Bounds along a uniform stretch of two electrons on charges 5/4 and 3/4

Two electrons move in the continuum around fixed point charges: X(1) and X(2) are a distance R apart. In atomic units Ĥ = h₁ + h₂ + 1/r₁₂ + 0.9375/R, with h = −∇²/2 − (5/4)/r_X(1) − (3/4)/r_X(2), and the last term of Ĥ is the Coulomb energy among the centres. The point group is C∞v, of whose rotations about the z axis only multiples of 45° are used to sort the states. Enclose the lowest singlet and triplet at R = 1, 2 and 4, and the two-electron levels between those sizes.

Bounds are rounded outwards (lower ones down, upper ones up). Gaps come from the printed numbers.

Certified lower bounds on the lowest few levels of h are:

R | 1σ | 2σ | 1π | 3σ
1 | −1.4886 | −0.5587 | −0.4758 | −0.4284
2 | −1.1826 | −0.6352 | −0.4333 | −0.3729
4 | −0.9721 | −0.5846 | −0.3618 | −0.3141

The electrons' repulsion is positive, so filling those levels gives a lower bound, called bare. Bazley's bound restores part of the repulsion, by the Cauchy–Schwarz inequality 1/r₁₂ ≥ (Q r₁₂ Q)⁻¹ on a set Q of orbital pairs. Correlated Gaussians give the upper bound. If that lies below Bazley's bound ρ on the next level of the same symmetry (or a later one, if several are treated together), their residual, weighted by the inverse kinetic energy, gives a third lower bound (Temple and Lehmann). The lowest singlet has no node and so is totally symmetric, while for other spins the lower bounds are taken over every symmetry and Gaussians are tried in the likeliest. The leading configurations' weights are uncertified. These first tables omit the Coulomb energy among the centres, and give in brackets the gap to the upper bound as a share of the trial function's mean electron repulsion W.

R | lowest singlet found | W | bare | Bazley | ρ | best enclosure
1 | ¹Σ⁺ (1σ)² 92%, 1σ 3σ 5% | 0.693 | −2.9772 | −2.1975 (3.7%) | −1.624 | [−2.17212383, −2.17212200] (0.00026%)
2 | ¹Σ⁺ (1σ)² 86%, 1σ 3σ 5% | 0.533 | −2.3652 | −1.7464 (4.5%) | −1.355 | [−1.72237562, −1.72237254] (0.00058%)
4 | ¹Σ⁺ (1σ)² 49%, 1σ 2σ 44% | 0.370 | −1.9442 | −1.3771 (4.3%) | −1.249 | [−1.3610524, −1.3610407] (0.0032%)

R | lowest triplet found | W | bare | Bazley | ρ | best enclosure
1 | ³Σ⁺ 1σ 2σ 69%, 1σ 4σ 17% | 0.305 | −2.0473 | −1.6598 (0.71%) | −1.64 | [−1.658246, −1.657625] (0.20%)
2 | ³Σ⁺ 1σ 2σ 92%, 1σ 4σ 4% | 0.336 | −1.8178 | −1.4522 (1.5%) | −1.314 | [−1.4472404, −1.4472168] (0.0070%)
4 | ³Σ⁺ 1σ 2σ 96% | 0.238 | −1.5567 | −1.3070 (1.6%) | −1.078 | [−1.30323948, −1.30323576] (0.0016%)

R | triplet − singlet with Bazley's bounds | with the best
1 | [0.51232200, 0.539875] | [0.51387600, 0.51449883]
2 | [0.27017254, 0.2991832] | [0.27513214, 0.27515882]
4 | [0.0540407, 0.07386424] | [0.05780122, 0.05781664]

Scaling lengths by R turns R²Ĥ into a kinetic energy plus R times a fixed potential, so for the total energy R²E is concave. At each size a, adding the centres' unrounded energy gives totals L ≤ E ≤ U. Chords of a²L bound R²E from below, and the trial function, of kinetic energy T, gives the tangent a²T + a(U − T)R from above. U is raised by 0.0001, which covers the rounding of T for R ≥ a/2.

a | singlet [L, U] | T | a²L | tangent | halfway to the next size
1 | [−1.2347, −1.2345] | 1.5396 | −1.2347 | 1.5396 − 2.7741R | E(1.5) ∈ [−1.39, −1.18]
2 | [−1.2537, −1.2535] | 1.1008 | −5.0148 | 4.4032 − 4.7086R | E(3) ∈ [−1.29, −1.08]
4 | [−1.1267, −1.1265] | 0.9621 | −18.0272 | 15.3936 − 8.3544R | —

a | triplet [L, U] | T | a²L | tangent | halfway to the next size
1 | [−0.7208, −0.7200] | 1.2863 | −0.7208 | 1.2863 − 2.0063R | E(1.5) ∈ [−1.03, −0.76]
2 | [−0.9785, −0.9783] | 1.2185 | −3.9140 | 4.8740 − 4.3936R | E(3) ∈ [−1.17, −0.93]
4 | [−1.0689, −1.0687] | 1.1042 | −17.1024 | 17.6672 − 8.6916R | —